Delsarte–Yudin bounds for 66 axes on ℝP² with the Yukawa repulsion exp(−12r)/r

N = 66 undirected axes in ℝ³ act as classical particles. Two at an angle θ have the distance r = sin θ. The energy E sums exp(−12r)/r over all 2145 pairs, and E₀ is its minimum.

Bounds are rounded outwards (lower ones down, upper ones up). Gaps come from the printed bounds, and shares of the gap are rounded so that they add up.

Write exp(−12r)/r as f(t), with t = cos²θ. The zonal polynomials of ℝP² are P₁ = (3t − 1)/2, P₂ = (35t² − 30t + 3)/8, P₃ = (231t³ − 315t² + 105t − 5)/16, P₄ = (6435t⁴ − 12012t³ + 6930t² − 1260t + 35)/128, P₅ = (46189t⁵ − 109395t⁴ + 90090t³ − 30030t² + 3465t − 63)/256, … By the addition theorem, each structure factor S_k = 1 + (1/33) Σ_pairs P_k(t) is a sum of squares. For h = Σ c_k P_k,
E = 2178 c₀ − 33 h(1) + Σ_pairs (f − h) + 33 Σ_(k≥1) c_k S_k,
so E₀ ≥ 2178 c₀ − 33 h(1) if h ≤ f and c₁, c₂, … ≥ 0.

Where should h touch f? The uniform moments are ⟨t^j⟩ = 1/3, 1/5, 1/7, 1/9, 1/11, 1/13, 1/15, 1/17, 1/19, … If S₁ to S_m vanished, a particle's 65 partners would have Σ t^j = 66⟨t^j⟩ − 1 = 21, 61/5, 59/7, 19/3, 5, 53/13, 17/5, 49/17, 47/19, … up to j = m. Rule m, the Gauss or Radau quadrature for these sums, puts w partners at each root t of a polynomial. As f's derivatives are nonnegative, its Hermite interpolant there is an h ≤ f. Each has c_k ≥ 0, and proves E₀ ≥ 33 Σ w f. The last column is the rule's own 1 + Σ w P_(m+1)(t), which no real configuration can make negative. All entries are calculated from the unrounded t and w.
m | polynomial | t (w) | f(t) | lower bound | S_(m+1)
1 | 65t − 21 | 0.323 (65) | 6.265×10⁻⁵ | 0.1 | −24
2 | t(105t − 61) | 0 (28.85), 0.581 (36.15) | 6.144×10⁻⁶, 0.0006535 | 0.7 | −19
3 | 175t² − 145t + 14 | 0.112 (42.29), 0.717 (22.71) | 1.299×10⁻⁵, 0.003174 | 2.3 | −16
4 | t(294t² − 315t + 65) | 0 (18.41), 0.279 (31), 0.792 (15.59) | 6.144×10⁻⁶, 4.424×10⁻⁵, 0.009269 | 4.81 | −14
5 | 3927t³ − 5145t² + 1645t − 75 | 0.054 (30.21), 0.419 (23.34), 0.837 (11.45) | 8.803×10⁻⁶, 0.0001395, 0.01945 | 7.46 | −12
6 | t(6435t³ − 9933t² + 4305t − 455) | 0 (13.44), 0.156 (24.57), 0.523 (18.08), 0.864 (8.91) | 6.144×10⁻⁶, 1.780×10⁻⁵, 0.0003647, 0.03247 | 9.77 | −10
7 | 40755t⁴ − 72072t³ + 39270t² − 6720t + 175 | 0.032 (23.17), 0.259 (20.09), 0.598 (14.41), 0.880 (7.33) | 7.554×10⁻⁶, 3.792×10⁻⁵, 0.0007786, 0.04558 | 11.43 | −7.8
8 | t(5525t⁴ − 10920t³ + 7098t² − 1680t + 105) | 0 (10.4), 0.096 (19.71), 0.345 (16.58), 0.647 (11.87), 0.889 (6.43) | 6.144×10⁻⁶, 1.166×10⁻⁵, 7.457×10⁻⁵, 0.001343, 0.05553 | 12.357 | −4.9
9 | 29393t⁵ − 62985t⁴ + 46410t³ − 13650t² + 1365t − 21 | 0.019 (17.91), 0.160 (16.58), 0.401 (14.03), 0.671 (10.43), 0.893 (6.05) | 6.940×10⁻⁶, 1.821×10⁻⁵, 0.0001191, 0.001792, 0.06011 | 12.688 | 0
The rule for m = 10 is the same. Rule 9 has S₁₁ = 13, S₁₂ = −4.5, S₁₃ = −0.50, S₁₄ = 0.15, S₁₅ = 0.41.

For an explicit h of degree 4, round the nodes to 0, 0.3, 0.3, 0.8, 0.8 (doubled where h is tangent). Calculated unrounded and shown to 5 decimals, f's divided differences are
order 0: 0.00001, 0.00005, 0.00005, 0.01044, 0.01044
order 1: 0.00015, 0.00041, 0.02078, 0.16621
order 2: 0.00086, 0.04074, 0.29086
order 3: 0.04985, 0.50024
order 4: 0.56299
h = 0.00001 + 0.00015t + 0.00086t(t − 0.3) + 0.04985t(t − 0.3)² + 0.56299t(t − 0.3)²(t − 0.8)
= 0.00001 − 0.03615t + 0.29185t² − 0.73833t³ + 0.56299t⁴
= 0.0034 + 0.01855 P₁ + 0.02555 P₂ + 0.02165 P₃ + 0.0112 P₄.
Here f − h = t(t − 0.3)²(t − 0.8)² f⁽⁵⁾(ξ)/120 ≥ 0, h(1) = 0.0804 and E₀ ≥ 4.7.

Rule 9 violates S₁₂ ≥ 0. Linear programs go further, with h ≤ f proved in interval arithmetic.
degree | k > 9 held at S_k ≈ 0 | nearest shells t (w) with w ≥ 0.01, uncertified | lower bound | next S_k ≤ −0.002 (k ≤ 28) | seconds
12 | 12 | 0.407 (13.61), 0.673 (10.29), 0.893 (6.03) | 12.705 | S₁₃ = −5.3 | 0.1
13 | 12, 13 | 0.423 (12.17), 0.677 (10.01), 0.893 (5.99) | 12.730 | S₁₄ = −5.3 | 0.1
14 | 12, 13, 14 | 0.47 (7.44), 0.682 (9.47), 0.894 (5.94) | 12.760 | S₁₅ = −5.0 | 0.1
15 | 12, 13, 14, 15 | 0.544 (4.49), 0.691 (8.41), 0.894 (5.89) | 12.788 | S₁₆ = −4.2 | 0.1
28 | 12, 13, 14, 15, 16, 17, 20, 21, 24, 25, 26, 27 | 0.625 (5.96), 0.714 (5.14), 0.895 (5.81) | 12.822 | – | 0.2

The best of 1000 numerical descents has, numerically, the point group S6, 22 kinds of site and the Delaunay coordinations 5 (×6), 6 (×60), with t from 1×10⁻⁶ to 0.912. Its verified energy gives 12.822 ≤ E₀ ≤ 13.082. Relative to the upper bound, the gap is 99% at degree 1, 95% at 2, 82% at 3, 63% at 4, 43% at 5, 25% at 6, 13% at 7, 5.5% at 8, 3.0% at 9, 2.9% at 12, 2.7% at 13, 2.5% at 14, 2.2% at 15 and 2.0% at 28.

Of the remaining gap of 0.260, Σ (f − h) supplies 58.8% (all shares are uncertified, and from unrounded values). Here the trial's pairs are assigned to the relaxed optimum's nearest shell in t, for the first 7 of 11:
r | partners, relaxed | partners, trial | share of gap
0.325 | 5.81 | 5.91 | 54.5%
0.535 | 5.14 | 4.55 | 3.6%
0.612 | 5.96 | 6.73 | 0.5%
0.759 | 9.39 | 7.82 | 0.2%
0.833 | 5.93 | 7 | under 0.1%
0.891 | 1.66 | 4 | under 0.1%
0.919 | 10.4 | 6.09 | under 0.1%
The S_k supply 41.2%, with 10.7% from those that the next table leaves out. Forbidding P_k at degree 28 adds the last column to the relative gap. A 0 means zero within the solvers' tolerance.
k | c_k | relaxed S_k | trial S_k | share of gap | loss
1 | 0.0650 | 0 | 0.0011 | 0.9% | 98%
2 | 0.0968 | 0 | 0.0027 | 3.3% | 96%
7 | 0.0268 | 0 | 0.0046 | 1.6% | 19%
8 | 0.0116 | 0 | 0.018 | 2.7% | 9.1%
9 | 0.00314 | 0 | 0.027 | 1.1% | 3.0%
10 | 0 | 2.5 | 3.9 | 0% | 0
11 | 0 | 6.6 | 3.9 | 0% | 0
12 | 0.00104 | 0 | 0.84 | 11.1% | 0.58%
13 | 0.00177 | 0 | 0.24 | 5.4% | 0.52%
14 | 0.00178 | 0 | 0.19 | 4.4% | 0.43%

No slack term can exceed the gap, so a ground state has every r ≥ 0.19 (by interval bounds on the last f − h; the trial's least is 0.297) and S₁ ≤ 0.260/(33c₁) ≤ 0.13.